Raising a lower bound a few operators at a time: 9 electrons in 7 orbitals of the radical [O]C1=CC1

The radical C₃H₃O (SMILES [O]C1=CC1, with its heavy atoms numbered from the left). Bond lengths in Å: O–C2 1.19; C2–C3 1.35; C3–C4 1.47. We keep 9 electrons in 7 localized ROHF/cc-pVDZ orbitals of the doublet, and freeze the other 20. Filled in the mean field: 1 = sp(O), 2 = σ(C3–C4), 3 = π(O–C2), 4 = p(O). Half filled: 5 = π*(C3–C4). Empty: 6 = π*(O–C2–C3), 7 = σ*(C3–C4).

Let a_p and b_p remove an up and a down electron from orbital p, and E_pq = a_p†a_q + b_p†b_q. Then H = Σ h_pq E_pq + ½ Σ (pq|rs) (E_pq E_rs − δ_qr E_ps) is defined by these rounded integrals, with h_pq = h_qp and (pq|rs) = (qp|rs) = (rs|pq). Any others are set to zero. That can drop small repulsion integrals, apart from their mean field, which we add to h. With that and the rounding, this H is only a model of the active space. Energies are in millihartree.
h11 = −4730, h22 = −3052, h33 = −4128, h44 = −4344, h55 = −2733, h66 = −3232, h77 = −2146, h12 = −7, h13 = 3, h15 = 3, h17 = 5, h23 = −20, h24 = −11, h25 = −43, h26 = 54, h27 = −64, h34 = −4, h35 = 355, h36 = −451, h45 = −140, h46 = −175, h56 = 344, h57 = 30, h67 = −4
(11|11) = 882, (11|22) = 180, (11|33) = 588, (11|44) = 687, (11|55) = 252, (11|66) = 430, (11|77) = 182, (22|22) = 670, (22|33) = 232, (22|44) = 211, (22|55) = 414, (22|66) = 327, (22|77) = 615, (33|33) = 590, (33|44) = 580, (33|55) = 294, (33|66) = 483, (33|77) = 234, (44|44) = 715, (44|55) = 276, (44|66) = 448, (44|77) = 214, (55|55) = 404, (55|66) = 361, (55|77) = 421, (66|66) = 523, (66|77) = 328, (77|77) = 622
(13|13) = 65, (14|14) = 94, (15|15) = 13, (16|16) = 39, (25|25) = 29, (26|26) = 11, (27|27) = 139, (34|34) = 27, (35|35) = 42, (36|36) = 113, (45|45) = 13, (46|46) = 20, (56|56) = 56, (57|57) = 23, (67|67) = 6
(11|15) = 8, (11|17) = −5, (11|25) = 6, (11|26) = −13, (11|35) = −119, (11|36) = 162, (11|45) = 52, (11|46) = 62, (11|56) = −95, (11|57) = −5, (22|15) = −5, (22|23) = −9, (22|24) = 7, (22|25) = −16, (22|26) = 20, (22|27) = 10, (22|35) = 46, (22|36) = −37, (22|45) = −21, (22|46) = −21, (22|56) = 60, (22|57) = 18, (22|67) = 8, (33|23) = 5, (33|25) = 9, (33|26) = −17, (33|27) = 5, (33|35) = −78, (33|36) = 70, (33|45) = 30, (33|46) = 31, (33|56) = −87, (33|57) = −7, (44|25) = 7, (44|26) = −14, (44|35) = −95, (44|36) = 112, (44|45) = 47, (44|46) = 54, (44|56) = −82, (44|57) = −6, (55|25) = 15, (55|26) = 10, (55|27) = 47, (55|35) = 28, (55|36) = −22, (55|45) = −17, (55|46) = −15, (55|56) = 42, (55|57) = −9, (66|23) = 10, (66|25) = 18, (66|26) = −12, (66|27) = 30, (66|34) = 8, (66|35) = −9, (66|36) = −32, (66|56) = −45, (66|57) = −11, (77|15) = −5, (77|23) = −8, (77|24) = 8, (77|25) = −19, (77|26) = 13, (77|35) = 47, (77|36) = −37, (77|45) = −20, (77|46) = −21, (77|56) = 61, (77|57) = 6
(13|15) = −26, (13|16) = 45, (14|15) = 12, (14|16) = 16, (15|16) = −17, (23|25) = 5, (23|36) = −7, (25|26) = 11, (25|27) = 31, (25|56) = 8, (25|57) = 6, (25|67) = 8, (26|27) = 10, (26|56) = 14, (26|57) = 9, (26|67) = 6, (27|35) = 5, (27|37) = −6, (27|45) = −12, (27|46) = −6, (27|47) = 6, (27|56) = 33, (27|57) = −19, (34|45) = −8, (34|46) = 12, (35|36) = −58, (35|45) = −16, (35|46) = −15, (35|56) = 25, (36|45) = 17, (36|46) = 28, (36|56) = −12, (45|56) = −17, (46|56) = −14, (57|67) = 9

E₀ is the lowest energy of this finite-basis H for 9 electrons with total spin 1/2. ⟨H⟩ is linear in the moments γ_pq = ⟨E_pq⟩ and Γ(pq|rs) = ⟨E_pq E_rs⟩ − δ_qr γ_ps, the spin-free one- and two-electron reduced density matrices (RDMs). As H is real, we can take the state to be real, with γ_pq = γ_qp and Γ(pq|rs) = Γ(rs|pq) = Γ(qp|sr). Minimizing ⟨H⟩ over all values of the moments that meet a chosen set of necessary conditions is a semidefinite program, and gives a lower bound (the variational 2-RDM method, or bootstrap).

Our operators are the excitations E_pq, the triplet excitations M_pq = √6 b_p†a_q, the singlet pairs S_pq = b_q a_p + b_p a_q, the triplet pairs T_pq = √6 a_q a_p, the hole pairs S† and T†, and c_p = √2 a_p and c†. The square roots only clear fractions. Averaging a state over all directions of its spin leaves γ and Γ unchanged, so we always do so, for trial states too. Then γ and Γ determine the averages of our operators' products. Normal ordering gives
⟨S_pq†S_rs⟩ = Γ(pr|qs) + Γ(ps|qr)
⟨T_pq†T_rs⟩ = Γ(pr|qs) − Γ(ps|qr)
For holes, add 2δ_pq w_rs + 2δ_rs w_pq − δ_ps w_rq − δ_rq w_ps to each Γ(pq|rs), where w = δ − γ.

The N-representability conditions that we impose are:
- Sum rules, two for the number of electrons and one for the total spin: Σ γ_pp = 9, Σ_r Γ(pq|rr) = 8γ_pq and Σ Γ(pq|qp) = −24.
- Box bounds: 0 ≤ γ_pp ≤ 2, 0 ≤ Γ(pp|qq) ≤ 4, and any other γ is within ±1 and Γ within ±2.
- ⟨A†A⟩ ≥ 0 for each single operator A above.
- The square O†O has ⟨O†O⟩ ≥ 0 for every real combination O of the operators in a chosen basis, so that their moment matrix ⟨A†B⟩ is positive semidefinite. It has a block for each type of operator, and the constant 1 counts as type E. Complete blocks give the P (S, T), Q (S†, T†) and G (E, M) conditions.

This H is small enough to diagonalize, so we do that first. To make a trial state, we take the main kets of the exact lowest state, and optimize and round their amplitudes. This trial state, which we don't normalize, gives an upper bound. In its kets, pq creates the singlet pair a_p†b_q† + a_q†b_p†, pp creates a_p†b_p†, and a lone p creates a_p†.
ψ = 200|11 22 33 44 5⟩ − 22|11 22 44 66 5⟩ − 15|11 33 44 77 5⟩ − 14|11 22 44 55 6⟩ − 11|11 22 44 55 3⟩ + 11|11 22 44 56 3⟩ + 7|11 22 33 55 4⟩ + 6|11 22 33 45 6⟩ + 6|11 22 34 66 5⟩ − 5|11 22 46 55 3⟩ + 5|11 33 44 55 7⟩ − 4|11 27 33 44 6⟩ − 3|11 22 33 66 4⟩ − 3|11 22 33 66 5⟩ + 3|11 22 35 66 4⟩ − 3|11 33 44 77 2⟩ − 3|22 33 44 66 5⟩ − 2|11 22 33 56 4⟩ + 2|11 22 36 55 4⟩ + 2|11 22 55 66 4⟩ − 2|11 25 33 44 6⟩ − 2|11 26 33 44 7⟩ − 2|11 27 33 55 4⟩ + 2|11 33 44 55 6⟩ + 2|11 33 44 66 2⟩ + 2|11 44 66 77 5⟩ − |11 23 44 77 5⟩ + |11 33 44 57 2⟩ − |11 33 44 67 5⟩ + |11 44 55 77 6⟩ − |11 44 56 77 3⟩ − |22 33 44 55 6⟩
Its energy is U ≈ −20506.398, and its correlation energy, counted from its first ket, is 37. The orbitals hold 2.00, 1.99, 1.95, 1.99, 1.01, 0.04 and 0.01 electrons, each rounded separately. By the gap we mean U minus the lower bound, and by a gain or loss a rise or fall of the lower bound. We also solve with complete blocks beforehand, and use that bound and E₀ to judge our progress and decide when to stop.

We start with these operators in the basis:
Complete blocks: E, M
The bound is then −20526.57.

At each step we look for single operators or small groups that would rule out the current minimizer, and shortlist them, mainly by cheap estimates that use ψ. We try each candidate by solving again, and keep the one that raises the bound most per operator. Those that we show or work through are picked afterwards: the winner, and a sample that favours large gains and violations. Choices are made before rounding, and ties or very near ties are broken arbitrarily. Gains, losses and computed bounds follow from the rounded gaps, so a very small gain or loss shows as zero. Moments, matrix entries, weights and other diagnostics are each rounded from unrounded values, so they can disagree in the last digits, or show as zero when small. Numbers are computed in floating point unless they are called proved. Proved bounds are rounded outwards, and the windows between them come from the printed numbers, as do percentages. By the minimizer we mean the optimal moments, taken near their analytic centre if they aren't unique.

The dual solution is a certificate: it writes ⟨H⟩ as the bound plus nonnegative terms, such as weighted squares. A term's slack is its value in ψ, so the slacks add up to the gap and show where the bound, or ψ, falls short. In a tight certificate, an operator's square can therefore have a large weight only if the operator nearly annihilates ψ. A certificate's split into squares isn't unique, so squares that we quote in different places can come from different splits.

Step 1. The gap is 20.17. We try 12 candidates, and show 5.
Slack in each block or other part of the certificate, leaving out any that rounds to zero: single operators 0.2, E 11.2, M 8.8.
Gains from some candidates: S33, S55 and S66 → 1.58; S11†, S33†, S44† and S66† → 3.13; S11†, S33† and S55† → 1.13; S11† and S44† → 0.79; S33† and S55† → 0.43.
A larger group can help where its members can't. So when progress is slow, we may also add many of a block's operators at once, and repeatedly drop those that the certificate needs least. Of the groups along the way that are small enough for one step (never over 14) and keep over 15% of the gain that the pruning starts with, we take the one that gains most per operator. Blocks that are hardly violated or lack fewer than four operators are left out. A dash means that the operators added gain too little to be worth pruning, or that pruning left no such group.
block | lowest eigenvalue if complete | missing operators | gain from all | group left by pruning | its gain | per operator
S | −0.34 | 28 | 4.74 | S22, S33, S55, S56, S66, S77 | 3.57 | 0.60
S† | −0.47 | 28 | 10.72 | S11†, S33†, S34†, S35†, S44†, S55†, S56†, S66† | 7.71 | 0.96
T | −0.0010 | 21 | 0.03 | – | – | –
T† | −0.019 | 21 | 0.64 | – | – | –
We keep S11†, S33†, S34†, S35†, S44†, S55†, S56† and S66†.

If a square averages to −v at the minimizer, forcing it up to zero should raise the bound by about kv²/2, where k is its stiffness. A new operator often gains more than that, since it allows other squares too. One extra solve gives the stiffness of every square: 1/k = gᵀ(∇²Φ)⁻¹g, where g is the gradient of that average with respect to the independent moments, and Φ = −μ Σ log det is the interior-point solver's barrier, summed over the blocks and scalar inequalities, at the central path's point with μ = gap/200.

Step 2. The gap is 12.46. We try 27 candidates, and show 8.
Terms with most slack, taking at most one from each block: the square of E22 + 0.91 E77 + 0.79 E55 − 3.4 + … with weight 236 has 2.2; the square of M56 + 0.78 M77 − 0.64 M33 + 0.56 M26 + … with weight 14 has 2.0.
(a) The minimizer has Γ(56|56) = −0.11 (0.00 in ψ; coefficient 56 in ⟨H⟩, counting every term with this moment), Γ(55|55) = 0.02 and Γ(66|66) = 0.05. For O = S55 + 0.9 S66,
⟨O†O⟩ = 2Γ(55|55) + 1.62Γ(66|66) + 3.6Γ(56|56) = 0.04 + 0.08 − 0.40 = −0.28, against 0.088 in ψ.
Adding S55 and S66 would give the enlarged matrix the lowest eigenvalue −0.15, whose eigenvector's square has stiffness 88, which suggests a gain of 1.0. They gain 1.13.
(b) The minimizer has Γ(25|25) = −0.084 (0.00 in ψ; coefficient 29 in ⟨H⟩), γ22 = 1.980, γ55 = 1.007 and Γ(22|22) = 1.98. For O = S22† + S55†,
⟨O†O⟩ = [4 − 4γ22 + 2Γ(22|22)] + [4 − 4γ55 + 2Γ(55|55)] + 4Γ(25|25) = 0.04 + 0.01 − 0.34 = −0.29, against 0.030 in ψ.
Adding S22† would give eigenvalue −0.18 and stiffness 66, so we expect 1.1. It gains 0.90.
(c) The minimizer has γ56 = −0.040 (−0.015 in ψ; coefficient 688 in ⟨H⟩) and Γ(35|63) = 0.029 (0.004 in ψ; coefficient −116 in ⟨H⟩). For A = S36†, B = S55†, C = S33† and D = S35†,
⟨A†A⟩ = 2 − γ33 − γ66 + Γ(33|66) + Γ(36|63) = 0.008
⟨A†B⟩ = 2Γ(35|65) = 0.002, ⟨B†B⟩ = 4 − 4γ55 + 2Γ(55|55) = 0.021
⟨A†C⟩ = −2γ36 + 2Γ(33|36) = −0.025, ⟨B†C⟩ = 2Γ(35|35) = 0.033, ⟨C†C⟩ = 4 − 4γ33 + 2Γ(33|33) = 0.085
⟨A†D⟩ = −γ56 + Γ(33|56) + Γ(35|63) = 0.007, ⟨B†D⟩ = −2γ35 + 2Γ(35|55) = −0.004, ⟨C†D⟩ = −2γ35 + 2Γ(33|35) = 0.004, ⟨D†D⟩ = 2 − γ33 − γ55 + Γ(33|55) + Γ(35|53) = 0.012
So O = A − 0.7B + 0.5C − 0.5D has ⟨O†O⟩ = −0.020, against 0.0070 in ψ.
Adding S36† would give eigenvalue −0.013 and stiffness 1600, so we expect 0.14. It gains 0.32.
Gains from other candidates: S22, S55 and S66 → 1.42; S55, S66 and S77 → 1.79; S24† → 0.04; S77† → 0.04; T34† and T56† → 0.23.
We keep S22†, which puts a singlet pair into σ(C3–C4). Since S22† puts an electron into the nearly full σ(C3–C4), it nearly annihilates ψ, and its square averages to only 0.025 there. The new certificate has S22† in the square of S55† + 0.85 S35† + 0.44 S22† + 0.1 S66† + …, with weight 9.3, and its cross terms with S22† supply 16 of the coefficient 29 of Γ(25|25) in ⟨H⟩.

Step 3. The gap is 11.56. We try 25 candidates, and show 7.
Slack by part: single operators 0.1, E 6.7, M 4.0, S† 0.8.
The minimizer has Γ(25|45) = −0.015 (0.000 in ψ; coefficient 0 in ⟨H⟩) and Γ(22|44) = 3.936 (3.957 in ψ). For A = S24† and B = S55†,
⟨A†A⟩ = 2 − γ22 − γ44 + Γ(22|44) + Γ(24|42) = 0
⟨A†B⟩ = 2Γ(25|45) = −0.029, ⟨B†B⟩ = 4 − 4γ55 + 2Γ(55|55) = 0.020
So O = A + 0.7B has ⟨O†O⟩ = −0.031, against 0.0023 in ψ.
Adding S24† would give eigenvalue −0.028 and stiffness 76, so we expect 0.03. It gains 0.08.
Other candidates:
add | lowest eigenvector of the enlarged matrix | eigenvalue −v | eigenvector's square in ψ | k | kv²/2 | gain
S55, S66 | 0.8 S55 + 0.7 S66 | −0.15 | 0.048 | 88 | 1.0 | 1.12
S55, S66, S77 | 0.7 S55 + 0.5 S77 + 0.5 S66 | −0.23 | 0.041 | 79 | 2.1 | 1.98
S23† | 0.7 S55† − 0.6 S23† + 0.3 S35† − 0.1 S11† + … | −0.016 | 0.013 | 93 | 0.01 | 0.03
S77† | 0.8 S22† + 0.5 S55† − 0.4 S33† + 0.1 S77† + … | −0.038 | 0.025 | 390 | 0.28 | 0.55
T34†, T45†, T56† | 0.9 T34† + 0.4 T45† − 0.05 T56† | −0.012 | 0.0012 | 2800 | 0.20 | 0.43
T34†, T56† | T34† − 0.05 T56† | −0.0087 | 0.0021 | 7300 | 0.28 | 0.25
We keep S55, S66 and S77. Since S66 takes an electron from the nearly empty π*(O–C2–C3), it nearly annihilates ψ, and its square averages to only 0.055 there. The new certificate has S66 in the square of S55 + 0.75 S66 + 0.45 S77, with weight 9.1, and its cross terms with S66 supply 27 of the coefficient 56 of Γ(56|56) in ⟨H⟩.

Step 4. The gap is 9.58. We try 29 candidates, and show 9.
(a) The minimizer has Γ(56|56) = −0.045 (0.00 in ψ; coefficient 56 in ⟨H⟩), Γ(55|56) = −0.028 (−0.016 in ψ; coefficient 84 in ⟨H⟩), Γ(55|55) = 0.042, Γ(55|66) = 0.065, Γ(56|65) = −0.013, Γ(56|66) = −0.003 and Γ(66|66) = 0.051. For O = S55 + 0.8 S56 + 0.7 S66,
⟨O†O⟩ = 2Γ(55|55) + 0.64[Γ(55|66) + Γ(56|65)] + 0.98Γ(66|66) + 3.2Γ(55|56) + 2.8Γ(56|56) + 2.24Γ(56|66) = 0.084 + 0.033 + 0.050 − 0.090 − 0.126 − 0.007 = −0.056, against 0.025 in ψ.
Adding S56 would give eigenvalue −0.033 and stiffness 980, so we expect 0.53. It gains 0.66.
(b) The minimizer has Γ(33|44) = 3.86 (3.90 in ψ) and Γ(34|43) = −1.926 (−1.948 in ψ; coefficient 27 in ⟨H⟩). For A = T34† and B = T56†,
⟨A†A⟩ = 6 − 3γ33 − 3γ44 + Γ(33|44) − Γ(34|43) = 0.0017
⟨A†B⟩ = Γ(35|46) − Γ(36|45) = 0.152, ⟨B†B⟩ = 6 − 3γ55 − 3γ66 + Γ(55|66) − Γ(56|65) = 2.85
So O = A − 0.05B has ⟨O†O⟩ = −0.0064, against 0.0016 in ψ.
Adding T34† and T56† would give eigenvalue −0.0063 and stiffness 4700, so we expect 0.09. They gain 0.06.
(c) The minimizer has Γ(33|33) = 1.94, Γ(35|35) = 0.00 and Γ(36|36) = −0.24. For O = S66 + 0.8 S55 + 0.1 S33,
⟨O†O⟩ = 2Γ(66|66) + 1.28Γ(55|55) + 0.02Γ(33|33) + 3.2Γ(56|56) + 0.4Γ(36|36) + 0.32Γ(35|35) = 0.102 + 0.054 + 0.039 − 0.144 − 0.096 + 0.000 = −0.045, against 0.036 in ψ.
Adding S33 would give eigenvalue −0.029 and stiffness 590, so we expect 0.25. It gains 0.29.
Gains from other candidates: S22 and S56 → 1.04; S25 and S33 → 0.53; S34 → 0.02; S57 → 0.00; S45† → 0.46; S77† → 0.31.
We keep S56, which takes a singlet pair from π*(C3–C4) and π*(O–C2–C3).

Step 5. The gap is 8.92. We try 29 candidates, and show 8.
(a) The minimizer has Γ(25|45) = −0.017 (0.000 in ψ; coefficient 0 in ⟨H⟩) and Γ(22|44) = 3.928 (3.957 in ψ). For A = S24† and B = S55†,
⟨A†A⟩ = 2 − γ22 − γ44 + Γ(22|44) + Γ(24|42) = 0
⟨A†B⟩ = 2Γ(25|45) = −0.034, ⟨B†B⟩ = 4 − 4γ55 + 2Γ(55|55) = 0.019
So O = A + 0.8B has ⟨O†O⟩ = −0.042, against 0.0029 in ψ.
Adding S24† would give eigenvalue −0.030 and stiffness 74, so we expect 0.03. It gains 0.06.
(b) The minimizer has Γ(57|57) = −0.010 (0.000 in ψ; coefficient 23 in ⟨H⟩) and Γ(27|27) = −0.171 (−0.148 in ψ; coefficient 139 in ⟨H⟩). For A = S77, B = S55, C = S56 and D = S22,
⟨A†A⟩ = 2Γ(77|77) = 0.033
⟨A†B⟩ = 2Γ(57|57) = −0.020, ⟨B†B⟩ = 2Γ(55|55) = 0.080
⟨A†C⟩ = 2Γ(57|67) = −0.005, ⟨B†C⟩ = 2Γ(55|56) = −0.041, ⟨C†C⟩ = Γ(55|66) + Γ(56|65) = 0.053
⟨A†D⟩ = 2Γ(27|27) = −0.342, ⟨B†D⟩ = 2Γ(25|25) = −0.01, ⟨C†D⟩ = 2Γ(25|26) = −0.11, ⟨D†D⟩ = 2Γ(22|22) = 3.95
So O = A + 0.5B + 0.5C + 0.1D has ⟨O†O⟩ = −0.020, against 0.0075 in ψ.
Adding S22 would give eigenvalue −0.022 and stiffness 1900, so we expect 0.46. It gains 0.38.
(c) The minimizer has Γ(33|44) = 3.864 (3.898 in ψ) and Γ(34|43) = −1.930 (−1.948 in ψ; coefficient 27 in ⟨H⟩). For A = T34† and B = T56†,
⟨A†A⟩ = 6 − 3γ33 − 3γ44 + Γ(33|44) − Γ(34|43) = 0.0032
⟨A†B⟩ = Γ(35|46) − Γ(36|45) = 0.150, ⟨B†B⟩ = 6 − 3γ55 − 3γ66 + Γ(55|66) − Γ(56|65) = 2.86
So O = A − 0.05B has ⟨O†O⟩ = −0.0047, against 0.0016 in ψ.
Adding T34† and T56† would give eigenvalue −0.0046 and stiffness 4800, so we expect 0.05. They gain 0.04.
Gains from other candidates: S23† → 0.06; S26† → 0.07; S45† → 0.44; S57† → 0.01; S77† → 0.25.
We keep S45†, which puts a singlet pair into p(O) and π*(C3–C4). To see why S45† and S56† go together, note that S45†|11 22 33 45 6⟩ = 2 S56†|11 22 33 44 5⟩ and S45†|11 22 33 56 4⟩ = −S56†|11 22 33 44 5⟩. In ψ, |11 22 33 45 6⟩, |11 22 33 56 4⟩ and |11 22 33 44 5⟩ have amplitudes 6, −2 and 200, so they cancel in S45† − 0.07 S56†. Its square averages to 0.0030 in ψ, against 0.0071 for S45† alone. The new certificate has S45† in the square of S45† − 0.83 S34† + 0.5 S44† − 0.08 S56† + …, with weight 20, and its cross terms with S45† supply −33 of the coefficient −190 of Γ(35|44) in ⟨H⟩.

Step 6. The gap is 8.48. We try 30 candidates, and show 11.
Slack by part: single operators 0.1, E 4.5, M 2.8, S 0.3, S† 0.8.
Terms with most slack: the square of E22 + 0.84 E77 + 0.75 E27 − 3.47 + … with weight 103 has 1.5; the square of M77 + 0.98 M22 − 0.67 M33 + 0.64 M56 + … with weight 10 has 0.9; the square of S35† − 0.48 S33† + 0.38 S55† + 0.24 S45† + … with weight 28 has 0.5.
(a) The minimizer has Γ(57|57) = −0.007 (0.000 in ψ; coefficient 23 in ⟨H⟩) and Γ(27|27) = −0.171 (−0.148 in ψ; coefficient 139 in ⟨H⟩). For A = S77, B = S55, C = S56 and D = S22,
⟨A†A⟩ = 2Γ(77|77) = 0.033
⟨A†B⟩ = 2Γ(57|57) = −0.015, ⟨B†B⟩ = 2Γ(55|55) = 0.055
⟨A†C⟩ = 2Γ(57|67) = −0.005, ⟨B†C⟩ = 2Γ(55|56) = −0.034, ⟨C†C⟩ = Γ(55|66) + Γ(56|65) = 0.051
⟨A†D⟩ = 2Γ(27|27) = −0.341, ⟨B†D⟩ = 2Γ(25|25) = −0.01, ⟨C†D⟩ = 2Γ(25|26) = −0.10, ⟨D†D⟩ = 2Γ(22|22) = 3.95
So O = A + 0.5B + 0.5C + 0.1D has ⟨O†O⟩ = −0.017, against 0.0075 in ψ.
Adding S22 would give eigenvalue −0.020 and stiffness 2100, so we expect 0.42. It gains 0.36.
(b) The minimizer has γ66 = 0.058 (0.044 in ψ) and Γ(25|65) = −0.004 (0.000 in ψ; coefficient 16 in ⟨H⟩). For A = S26† and B = S55†,
⟨A†A⟩ = 2 − γ22 − γ66 + Γ(22|66) + Γ(26|62) = 0.0023
⟨A†B⟩ = 2Γ(25|65) = −0.0078, ⟨B†B⟩ = 4 − 4γ55 + 2Γ(55|55) = 0.010
So O = A + 0.6B has ⟨O†O⟩ = −0.0035, against 0.014 in ψ.
Adding S26† would give eigenvalue −0.0066 and stiffness 1400, so we expect 0.03. It gains 0.07.
(c) The minimizer has Γ(25|35) = 0.017 (0.000 in ψ; coefficient 0 in ⟨H⟩). For A = S55† and B = S23†,
⟨A†A⟩ = 4 − 4γ55 + 2Γ(55|55) = 0.010
⟨A†B⟩ = 2Γ(25|35) = 0.033, ⟨B†B⟩ = 2 − γ22 − γ33 + Γ(22|33) + Γ(23|32) = 0.014
So O = A − 0.9B has ⟨O†O⟩ = −0.038, against 0.0047 in ψ.
Adding S23† would give eigenvalue −0.024 and stiffness 71, so we expect 0.02. It gains 0.06.
Gains from other candidates: S24† → 0.08; S36† → 0.31; S37† → 0.02; S46† → 0.36; S77† → 0.26; T27, T56 and T57 → 0.06; T34†, T45† and T56† → 0.26; T36†, T45† and T56† → 0.09.
We keep S22, which takes a singlet pair from σ(C3–C4).

Step 7. The gap is 8.12. We try 30 candidates, and show 12.
(a) The minimizer has Γ(45|64) = 0.038 (0.018 in ψ; coefficient 0 in ⟨H⟩) and γ56 = −0.032 (−0.015 in ψ; coefficient 688 in ⟨H⟩). For A = S45†, B = S35† and C = S46†,
⟨A†A⟩ = 2 − γ44 − γ55 + Γ(44|55) + Γ(45|54) = 0.009
⟨A†B⟩ = −γ34 + Γ(34|55) + Γ(35|54) = −0.010, ⟨B†B⟩ = 2 − γ33 − γ55 + Γ(33|55) + Γ(35|53) = 0.013
⟨A†C⟩ = −γ56 + Γ(44|56) + Γ(45|64) = 0.007, ⟨B†C⟩ = Γ(34|56) + Γ(36|54) = 0.009, ⟨C†C⟩ = 2 − γ44 − γ66 + Γ(44|66) + Γ(46|64) = 0.011
So O = A + 0.9B − 0.9C has ⟨O†O⟩ = −0.017, against 0.0084 in ψ.
Adding S46† would give eigenvalue −0.010 and stiffness 4600, so we expect 0.23. It gains 0.36.
(b) The minimizer has Γ(25|26) = −0.044 (−0.010 in ψ; coefficient 22 in ⟨H⟩) and Γ(23|23) = 0.005 (−0.001 in ψ; coefficient 0 in ⟨H⟩). For A = S22†, B = S33†, C = S56† and D = S77†,
⟨A†A⟩ = 4 − 4γ22 + 2Γ(22|22) = 0.0356
⟨A†B⟩ = 2Γ(23|23) = 0.009, ⟨B†B⟩ = 4 − 4γ33 + 2Γ(33|33) = 0.082
⟨A†C⟩ = 2Γ(25|26) = −0.088, ⟨B†C⟩ = 2Γ(35|36) = 0.13, ⟨C†C⟩ = 2 − γ55 − γ66 + Γ(55|66) + Γ(56|65) = 0.98
⟨A†D⟩ = 2Γ(27|27) = −0.335, ⟨B†D⟩ = 2Γ(37|37) = 0.09, ⟨C†D⟩ = 2Γ(57|67) = 0.00, ⟨D†D⟩ = 4 − 4γ77 + 2Γ(77|77) = 3.96
So O = A − 0.4B + 0.1C + 0.1D has ⟨O†O⟩ = −0.011, against 0.014 in ψ.
Adding S77† would give eigenvalue −0.014 and stiffness 450, so we expect 0.04. It gains 0.11.
Gains from other candidates: S25 → 0.17; S25 and S33 → 0.41; S27 → 0.06; S57 → 0.05; S23† → 0.06; S24† → 0.07; S26† → 0.07; S36† → 0.30; T27, T56 and T57 → 0.04; T34† and T56† → 0.06.
We keep S46†, which puts a singlet pair into p(O) and π*(O–C2–C3).

With 16 operators added, the bound is −20514.16 and the gap is 7.76. We stop here to keep the program small.

To judge what completing one block would gain, we can add up kv²/2 over the negative eigenvectors that it would have at the last minimizer:
block | lowest eigenvalue | Σ kv²/2 | gain
S | −0.050 | 0.33 | 0.79
S† | −0.055 | 0.30 | 1.27
T | −0.0015 | 0.02 | 0.05
T† | −0.026 | 0.51 | 0.97
Completing every block, which gives all of P, Q and G, would leave a gap of 4.75. Adding the T1 and T2 conditions as well, ⟨O†O + OO†⟩ ≥ 0 for every cubic O, would leave 1.033.

A cheaper search takes the candidate with the highest score per operator at each step, without trying the others. Let −v be the lowest eigenvalue that the candidate's block would have at the minimizer, and s the average in ψ of that eigenvector's square. To offset the factors √6, we divide the violations in blocks M, T and T† by 3 before comparing them. From the same start, each score picks up to 13 operators, and stops sooner if it finds no candidate that fits. These are its picks, and the gap after each:
By the violation v: S33† and S55† → 19.74; S44† → 19.30; S34† → 18.39; S11† → 17.12; S22† → 16.64; S66† → 14.27; S55, S66 and S77 → 12.51; S56† → 10.65; S35† → 9.58; S56 → 8.92.
By the relative violation v/(v + s): S12† and S14† → 20.17; S13† → 20.17; S16† → 20.16; S15† → 19.82; S17† → 19.82; S24† → 19.82; S57† → 19.82; S23† → 19.79; S55† → 19.76; S44† → 19.49; S11† → 18.27; S34† → 17.92.
By their product v²/(v + s): S33†, S55† and S66† → 19.13; S44† → 18.18; S11† → 15.78; S22† → 15.11; S34† → 14.27; S55, S66 and S77 → 12.51; S56† → 10.65; S56 → 9.90; S35† → 8.92.
By the estimate kv²/2, capped at gap × v/(v + s): S33, S55 and S66 → 18.59; S22 and S77 → 17.33; S56 → 16.60; S11†, S22† and S55† → 15.57; S33†, S44† and S66† → 11.88; S34† → 10.82.
The search above, which also added many operators at once and pruned them, left 8.92 after 13 operators.

The sum-of-squares certificate for the conditions that we chose, rounded to rational numbers and verified in exact arithmetic, proves E₀ ≥ −20514.17. These are some of its main squares:
weight | operator | slack
603 | E77 + 0.98 E22 + 0.54 E55 − 2.95 + … | 0.8
445 | E27 + 0.1 E25 + 0.1 E26 − 0.12 + … | 0.6
194 | E36 + 0.33 E44 − 0.25 E35 − 0.52 + … | 0.5
114 | M27 + 0.11 M22 + 0.1 M26 + 0.09 M77 + … | 0.4
40 | M36 + 0.51 M66 + 0.3 M11 − 0.26 M33 + … | 0.4
37 | S33† − 0.52 S35† + 0.24 S46† − 0.2 S56† + … | 0.1
The sum E22 + E77 counts the electrons in σ(C3–C4) and σ*(C3–C4) together, and that number fluctuates much less than its parts: its variance is 0.0016 in ψ, against 0.025 for E77 alone.

With the trial state, we have proved −20514.17 ≤ E₀ ≤ −20506.39, a window of 7.78, or 21% of ψ's correlation energy. Our earlier diagonalization gave E₀ ≈ −20507.12, so the lower bound is off by 7.05 and the upper by 0.73.